Uncertainty principles compared for a cubic potential in three dimensions

(a) A particle in three dimensions has H = −∇² + V with V = r³/4 (ħ²/2m = 1). E₀ is its lowest energy with angular momentum ℓ = 1. Find which inequalities for the kinetic energy T bound E₀, and how well.
(b) As in (a), with ℓ = 2.
(c) As in (a), with ℓ = 3.

Bounds are rounded outwards (lower ones down, upper ones up). Gaps and percentages come from the rounded numbers as printed.

(a) Writing ψ = rYf(r), with Y a spherical harmonic, makes f a radial function in 5 dimensions, with ∇²f = f″ + 4f′/r and weight r⁴.

The radial field r^q has divergence (q + 4)r^(q − 1), so Cauchy–Schwarz gives 4T⟨r^(2q)⟩ ≥ (q + 4)²⟨r^(q − 1)⟩². The power means ⟨r^k⟩^(1/k) grow with k.

Hardy, q = −1. T ≥ (9/4)⟨1/r²⟩, so H ≥ U = r³/4 + 9/(4r²), and
  r²(U − 9/5) = r⁵/4 − 9r²/5 + 9/4 = (r − 7/5)²(r³/4 + 7r²/10 + 147r/100 + 347/500) + (1/4)(r − 469/250)² + 2479/250000 ≥ 0
gives E₀ ≥ 9/5 = 1.8.

Coulomb, q = 0. With s = 1/⟨1/r⟩, T ≥ 4/s², while ⟨r³⟩ ≥ s³. So ⟨H⟩ ≥ F = s³/4 + 4/s², and
  s²(F − 64/25) = s⁵/4 − 64s²/25 + 4 = (s − 8/5)²(s³/4 + 4s²/5 + 48s/25 + 192/125) + 212/3125 ≥ 0
gives E₀ ≥ 64/25 = 2.56.

Heisenberg, q = 1. With s = √⟨r²⟩, T ≥ 25/(4s²), while ⟨r³⟩ ≥ s³. So ⟨H⟩ ≥ F = s³/4 + 25/(4s²), and
  s²(F − 10/3) = s⁵/4 − 10s²/3 + 25/4 = (s − 7/4)²(s³/4 + 7s²/8 + 147s/64 + 389/192) + 175s/3072 + 139/3072 ≥ 0
gives E₀ ≥ 10/3 > 3.333.

Upper bound. The mean energy of any trial state is at least E₀. The state f = e^(−a²r²/2) has ⟨rⁿ⁺²⟩/⟨rⁿ⟩ = (n + 5)/(2a²) and ⟨r⟩ = 8/(3√π·a), and kinetic energy 5a²/2. So ⟨H⟩ = 5a²/2 + 2/(√π·a³), which has a minimum near a = 0.925, and a = 11/12 gives E₀ ≤ 605/288 + 3456/(1331√π) < 3.566.

So 3.333 ≤ E₀ ≤ 3.566, a gap of 6.6% of the height above the bottom of the well. Numerically (uncertified) E₀ ≈ 3.5563. On the same scale the lower bounds 1.800, 2.560 and 3.333 miss it by 49%, 28% and 6.3%, and the upper by 0.27%.

(b) Writing ψ = r²Yf(r), with Y a spherical harmonic, makes f a radial function in 7 dimensions, with ∇²f = f″ + 6f′/r and weight r⁶.

The radial field r^q has divergence (q + 6)r^(q − 1), so Cauchy–Schwarz gives 4T⟨r^(2q)⟩ ≥ (q + 6)²⟨r^(q − 1)⟩².

Hardy, q = −1. T ≥ (25/4)⟨1/r²⟩, so H ≥ U = r³/4 + 25/(4r²), and
  r²(U − 10/3) = r⁵/4 − 10r²/3 + 25/4 = (r − 7/4)²(r³/4 + 7r²/8 + 147r/64 + 389/192) + 175r/3072 + 139/3072 ≥ 0
gives E₀ ≥ 10/3 > 3.333.

Coulomb, q = 0. With s = 1/⟨1/r⟩, T ≥ 9/s², while ⟨r³⟩ ≥ s³. So ⟨H⟩ ≥ F = s³/4 + 9/s², and
  s²(F − 67/16) = s⁵/4 − 67s²/16 + 9 = s(s − 19/10)²(s²/4 + 19s/20 + 1083/400) + (5343/2000)(s − 11/6)² + 857s/40000 + 499/24000 ≥ 0
gives E₀ ≥ 67/16 > 4.187.

Heisenberg, q = 1. With s = √⟨r²⟩, T ≥ 49/(4s²), while ⟨r³⟩ ≥ s³. So ⟨H⟩ ≥ F = s³/4 + 49/(4s²), and
  s²(F − 5) = s⁵/4 − 5s² + 49/4 = (s − 2)²(s³/4 + s² + 3s + 3) + 1/4 ≥ 0
gives E₀ ≥ 5.

Upper bound. The state f = e^(−a²r²/2) has ⟨rⁿ⁺²⟩/⟨rⁿ⟩ = (n + 7)/(2a²) and ⟨r⟩ = 16/(5√π·a), and kinetic energy 7a²/2. So ⟨H⟩ = 7a²/2 + 16/(5√π·a³), which has a minimum near a = 0.950, and a = 24/25 gives E₀ ≤ 2016/625 + 3125/(864√π) < 5.267.

So 5.000 ≤ E₀ ≤ 5.267, a gap of 5.1% of the height above the bottom of the well. Numerically (uncertified) E₀ ≈ 5.2547. On the same scale the lower bounds 3.333, 4.187 and 5.000 miss it by 37%, 20% and 4.8%, and the upper by 0.23%.

(c) Writing ψ = r³Yf(r), with Y a spherical harmonic, makes f a radial function in 9 dimensions, with ∇²f = f″ + 8f′/r and weight r⁸.

The radial field r^q has divergence (q + 8)r^(q − 1), so Cauchy–Schwarz gives 4T⟨r^(2q)⟩ ≥ (q + 8)²⟨r^(q − 1)⟩².

Hardy, q = −1. T ≥ (49/4)⟨1/r²⟩, so H ≥ U = r³/4 + 49/(4r²), and
  r²(U − 5) = r⁵/4 − 5r² + 49/4 = (r − 2)²(r³/4 + r² + 3r + 3) + 1/4 ≥ 0
gives E₀ ≥ 5.

Coulomb, q = 0. With s = 1/⟨1/r⟩, T ≥ 16/s², while ⟨r³⟩ ≥ s³. So ⟨H⟩ ≥ F = s³/4 + 16/s², and
  s²(F − 71/12) = s⁵/4 − 71s²/12 + 16 = (s − 21/10)²(s³/4 + 21s²/20 + 1323s/400 + 7033/3000) + (s − 19/8)² + 81s/8000 + 4173/200000 ≥ 0
gives E₀ ≥ 71/12 > 5.916.

Heisenberg, q = 1. With s = √⟨r²⟩, T ≥ 81/(4s²), while ⟨r³⟩ ≥ s³. So ⟨H⟩ ≥ F = s³/4 + 81/(4s²), and
  s²(F − 109/16) = s⁵/4 − 109s²/16 + 81/4 = (s − 9/4)²(s³/4 + 9s²/8 + 243s/64 + 17543/9216) + (24649/9216)(s − 1251/628)² ≥ 0
gives E₀ ≥ 109/16 > 6.812.

Upper bound. The state f = e^(−a²r²/2) has ⟨rⁿ⁺²⟩/⟨rⁿ⟩ = (n + 9)/(2a²) and ⟨r⟩ = 128/(35√π·a), and kinetic energy 9a²/2. So ⟨H⟩ = 9a²/2 + 32/(7√π·a³), which has a minimum near a = 0.970, and a = 24/25 gives E₀ ≤ 2592/625 + 15625/(3024√π) < 7.063.

So 6.812 ≤ E₀ ≤ 7.063, a gap of 3.6% of the height above the bottom of the well. Numerically (uncertified) E₀ ≈ 7.0493. On the same scale the lower bounds 5.000, 5.916 and 6.812 miss it by 29%, 16% and 3.4%, and the upper by 0.19%.